A ladder of bounds on the lowest ¹A₁, ³B₂ and ¹B₂ levels of Li₃⁷⁺ (isosceles triangle with apex angle 120°, R = 0.5 bohr)

Two electrons move in the continuum around fixed nuclei: Li(1) and Li(3) are each a distance R from Li(2), at an angle of 120°, where R = 0.5. In atomic units Ĥ = h₁ + h₂ + 1/r₁₂, with h = −∇²/2 − 3/r_Li(1) − 3/r_Li(2) − 3/r_Li(3). Energies omit the nuclear repulsion, 2·9/0.5 + 9/0.866 ≈ 46.39. The point group is C2v, with Li(1) at (0, 0.43, −0.08), Li(2) at (0, 0, 0.17) and Li(3) at (0, −0.43, −0.08). In each of the sectors ¹A₁ (totally symmetric), ³B₂ (transforming like y) and ¹B₂, the levels are E₀ ≤ E₁ ≤ …, with each multiplet counted once. Enclose E₀.

Bounds are rounded outwards (lower ones and ρ down, upper ones up). Percentage gaps come from the printed numbers.

The simplest bound unites the centres. With the hydrogen-like g_A = −∇²/2 − 9/r_A, h = (1/3)g_Li(1) + (1/3)g_Li(2) + (1/3)g_Li(3), so dropping the repulsion and filling each g's shells gives at least −81 for singlets (1s²) and −50.625 for triplets (1s 2s). The states of h below −1.91 are counted by the eigenvalues above 1 of its Birman–Schwinger kernel. Expanding that in 1950 Sturmians, with a bound on the rest, shows that eigenvalue number 31 is at most 0.963, so there are only 30: 13×a₁ + 7×b₂ + 7×b₁ + 3×a₂. Gaussian orbitals |i⟩ approximate those, and 6×a₁ + 3×b₂ + a₂ + 3×b₁ more allow for correlation. Bounds on their residuals prove h ≥ Σ eᵢ|i⟩⟨i| − 1.91(1 − P), where P projects on all 43. These are the main ones used below, with their radius about the centre of charge, their mean inverse distance from each kind of centre (which shows where they sit) and their e:

orbital | √⟨r²⟩ | ⟨1/r_Li(1)⟩ | ⟨1/r_Li(2)⟩ | e
1a₁ | 0.445 | 2.28 | 3.33 | −16.618
1b₂ | 0.635 | 2.51 | 1.82 | −11.342
2a₁ | 0.740 | 1.60 | 2.08 | −8.451
3a₁ | 1.1 | 1.16 | 1.47 | −6.405
2b₂ | 1.3 | 1.03 | 1.01 | −4.686
3b₂ | 1.5 | 0.96 | 0.88 | −4.515

¹A₁ has 19·20/2 (a₁⊗a₁) + 10·11/2 (b₂⊗b₂) + 10·11/2 (b₁⊗b₁) + 4·5/2 (a₂⊗a₂) = 310 configurations. ³B₂ has 19·10 (a₁⊗b₂) + 10·4 (b₁⊗a₂) = 230 configurations. ¹B₂ has 19·10 (a₁⊗b₂) + 10·4 (b₁⊗a₂) = 230 configurations. Without repulsion a configuration has its bare energy, the sum of its e. A state with an electron outside P is only known to lie above −16.618 − 1.91 = −18.528, a ceiling on every bound from these orbitals. Bazley's projection restores part of the repulsion: by Cauchy–Schwarz, 1/r₁₂ is at least the operator that is (Q r₁₂ Q)⁻¹ on a set Q of configurations and 0 elsewhere, so that replacement lowers every level.

Alone in Q, a configuration is lifted by 1/⟨r₁₂⟩, which is less than its true ⟨1/r₁₂⟩, while the others stay at their bare energies. The lowest few are:

sector | configuration | bare | ⟨r₁₂⟩ | bare + 1/⟨r₁₂⟩ | ⟨1/r₁₂⟩
¹A₁ | (1a₁)² | −16.618 − 16.618 = −33.236 | 0.5707 | −31.48 | 2.30
¹A₁ | 1a₁ 2a₁ | −16.618 − 8.451 = −25.069 | 0.7270 | −23.69 | 1.89
¹A₁ | 1a₁ 3a₁ | −16.618 − 6.405 = −23.023 | 1.061 | −22.08 | 1.35
¹A₁ | (1b₂)² | −11.342 − 11.342 = −22.684 | 0.8027 | −21.44 | 1.79
³B₂ | 1a₁ 1b₂ | −16.618 − 11.342 = −27.960 | 0.8373 | −26.77 | 1.37
³B₂ | 1a₁ 2b₂ | −16.618 − 4.686 = −21.304 | 1.251 | −20.50 | 0.952
³B₂ | 1a₁ 3b₂ | −16.618 − 4.515 = −21.133 | 1.449 | −20.44 | 0.828
³B₂ | 1b₂ 2a₁ | −11.342 − 8.451 = −19.793 | 0.9439 | −18.73 | 1.24
¹B₂ | 1a₁ 1b₂ | −16.618 − 11.342 = −27.960 | 0.5884 | −26.26 | 2.25
¹B₂ | 1a₁ 2b₂ | −16.618 − 4.686 = −21.304 | 1.244 | −20.50 | 1.01
¹B₂ | 1a₁ 3b₂ | −16.618 − 4.515 = −21.133 | 1.439 | −20.44 | 0.922
¹B₂ | 1b₂ 2a₁ | −11.342 − 8.451 = −19.793 | 0.8499 | −18.62 | 1.56

With Q made of all configurations of the lowest orbitals (18 s in all), each sector's first two levels are bounded as follows:

orbitals | size of Q in ¹A₁ | E₀ ≥ | E₁ ≥ | size of Q in ³B₂ | E₀ ≥ | E₁ ≥ | size of Q in ¹B₂ | E₀ ≥ | E₁ ≥
1 | 1 | −31.484 | −25.069 | 0 | −27.960 | −21.304 | 0 | −27.960 | −21.304
2 | 2 | −31.431 | −25.069 | 1 | −26.766 | −21.304 | 1 | −26.261 | −21.304
3 | 4 | −31.401 | −23.667 | 2 | −26.758 | −21.304 | 2 | −26.252 | −21.304
4 | 5 | −31.392 | −23.667 | 2 | −26.758 | −21.304 | 2 | −26.252 | −21.304
6 | 12 | −31.341 | −23.655 | 4 | −26.722 | −21.304 | 4 | −26.225 | −21.304
9 | 18 | −31.333 | −23.643 | 13 | −26.704 | −20.522 | 13 | −26.170 | −20.502
13 | 34 | −31.323 | −23.587 | 21 | −26.703 | −20.521 | 21 | −26.169 | −20.502
30 | 153 | −31.298 | −23.562 | 112 | −26.689 | −20.492 | 112 | −26.144 | −20.471
36 | 211 | −31.279 | −23.522 | 156 | −26.680 | −20.480 | 156 | −26.093 | −20.455
43 | 310 | −31.153 | −23.410 | 230 | −26.628 | −20.446 | 230 | −25.952 | −20.411

For a normalized ψ of K symmetrized correlated Gaussians, λ = ⟨Ĥ⟩ is an upper bound and r = (Ĥ − λ)ψ is the residual. If λ < ρ ≤ E₁, then (Ĥ − E₀)(Ĥ − ρ) ≥ 0, which gives Temple's E₀ ≥ λ − ‖r‖²/(ρ − λ). Even with half its kinetic energy, h is certified to stay above −23. So with T the electrons' kinetic energy and any s > 0, Ĥ + c ≥ (T + s)/2 for c = 46 + s/2. Dividing the product by Ĥ + c discounts the residual's short wavelengths, and gives the weighted bound E₀ ≥ λ − μ(ρ + c)/(ρ − λ) for a certified μ ≥ 2⟨r|(T + s)⁻¹|r⟩. Both norms are rounded up far enough to cover the rounding of λ.

¹A₁ has ρ = −23.41, s = 10 and c = 51:

K | λ | ‖r‖² | μ | Temple's bound | weighted bound | seconds
4 | −30.861 | 60.5 | 0.325 | −38.99 | −32.065 | 0.09
8 | −30.968 | 38.1 | 0.104 | −36.01 | −31.348 | 0.2
16 | −31.0044 | 21.2 | 0.0246 | −33.80 | −31.0938 | 0.5
32 | −31.0128 | 10.2 | 0.00354 | −32.36 | −31.0257 | 1.1
64 | −31.01407 | 4.36 | 0.000394 | −31.588 | −31.01550 | 3.2
128 | −31.014205 | 1.83 | 3.97×10⁻⁵ | −31.255 | −31.014350 | 11
256 | −31.0142182 | 0.704 | 5.64×10⁻⁶ | −31.1068 | −31.0142387 | 43

In the last row ρ − λ = 7.6042182, so the weighted bound subtracts 5.64×10⁻⁶·27.59/7.6042182 ≤ 0.0000205.

³B₂ has ρ = −20.446, s = 10 and c = 51:

K | λ | ‖r‖² | μ | Temple's bound | weighted bound | seconds
4 | −26.415 | 58.0 | 0.342 | −36.14 | −28.166 | 0.08
8 | −26.531 | 34.2 | 0.121 | −32.16 | −27.139 | 0.2
16 | −26.577 | 20.8 | 0.0233 | −29.97 | −26.694 | 0.4
32 | −26.5863 | 9.69 | 0.00367 | −28.17 | −26.6046 | 1.0
64 | −26.58770 | 4.44 | 0.000343 | −27.311 | −26.58941 | 3.4
128 | −26.587824 | 1.42 | 3.25×10⁻⁵ | −26.820 | −26.587986 | 12
256 | −26.5878348 | 0.590 | 5.18×10⁻⁶ | −26.6839 | −26.5878606 | 44

In the last row ρ − λ = 6.1418348, so the weighted bound subtracts 5.18×10⁻⁶·30.554/6.1418348 ≤ 0.0000258.

¹B₂ has ρ = −20.411, s = 10 and c = 51:

K | λ | ‖r‖² | μ | Temple's bound | weighted bound | seconds
4 | −25.595 | 59.1 | 0.396 | −37.0 | −27.932 | 0.08
8 | −25.728 | 36.3 | 0.140 | −32.56 | −26.534 | 0.2
16 | −25.786 | 20.7 | 0.0300 | −29.64 | −25.957 | 0.5
32 | −25.7982 | 9.63 | 0.00454 | −27.59 | −25.8240 | 1.1
64 | −25.79993 | 3.77 | 0.000564 | −26.500 | −25.80314 | 3.3
128 | −25.800121 | 2.05 | 5.46×10⁻⁵ | −26.181 | −25.800431 | 12
256 | −25.8001387 | 0.647 | 8.58×10⁻⁶ | −25.921 | −25.8001875 | 43

In the last row ρ − λ = 5.3891387, so the weighted bound subtracts 8.58×10⁻⁶·30.589/5.3891387 ≤ 0.0000488.

Here are the lower bounds together. In brackets is each one's gap to the best upper bound, relative to the ionization energy (the ion's ground energy, from a separate trial function, less this level's upper bound: −16.605 + 31.014 = 14.409 for ¹A₁, −16.605 + 26.587 = 9.982 for ³B₂, −16.605 + 25.800 = 9.195 for ¹B₂).

method | ¹A₁ | ³B₂ | ¹B₂
united centres | −81 (347%) | −50.625 (241%) | −81 (600%)
bare | −33.236 (15%) | −27.960 (14%) | −27.960 (23%)
Bazley, one configuration | −31.484 (3.3%) | −26.766 (1.8%) | −26.261 (5.0%)
Bazley, 43 orbitals | −31.153 (0.96%) | −26.628 (0.40%) | −25.952 (1.7%)
Temple | −31.1068 (0.64%) | −26.6839 (0.96%) | −25.921 (1.3%)
weighted | −31.0142387 (0.00014%) | −26.5878606 (0.00026%) | −25.8001875 (0.00053%)
E₀ ∈ | [−31.0142387, −31.0142182] | [−26.5878606, −26.5878348] | [−25.8001875, −25.8001387]

³B₂ − ¹A₁ is in [4.4263576, 4.4264039], and the first row whose bound on ³B₂ proves that order is "bare". ¹B₂ − ¹A₁ is in [5.2140307, 5.2141000], and the first row whose bound on ¹B₂ proves that order is "bare". Adding at least 46.392 for the centres puts ¹A₁ above 15.377, at least 24.377 above separated ground-state Li²⁺ + Li²⁺ + Li³⁺ (−9/2 − 9/2 = −9). Adding at least 46.392 for the centres puts ³B₂ above 19.804, at least 28.804 above separated ground-state Li²⁺ + Li²⁺ + Li³⁺. The lowest triplet is ³B₂, as the same methods give ³A₁ ≥ −23.768, ³B₁ ≥ −22.963 and ³A₂ ≥ −20.261. The last trial functions have these means, which are not bounds (Σ runs over the electrons, and equivalent centres are averaged):

state | kinetic energy | r₁₂ | 1/r₁₂ | Σ1/r_Li(1) | Σ1/r_Li(2)
¹A₁ | 13.169 | 0.615 | 2.100 | 4.534 | 6.360
³B₂ | 15.631 | 0.864 | 1.324 | 4.745 | 5.025
¹B₂ | 15.077 | 0.645 | 2.027 | 4.593 | 5.115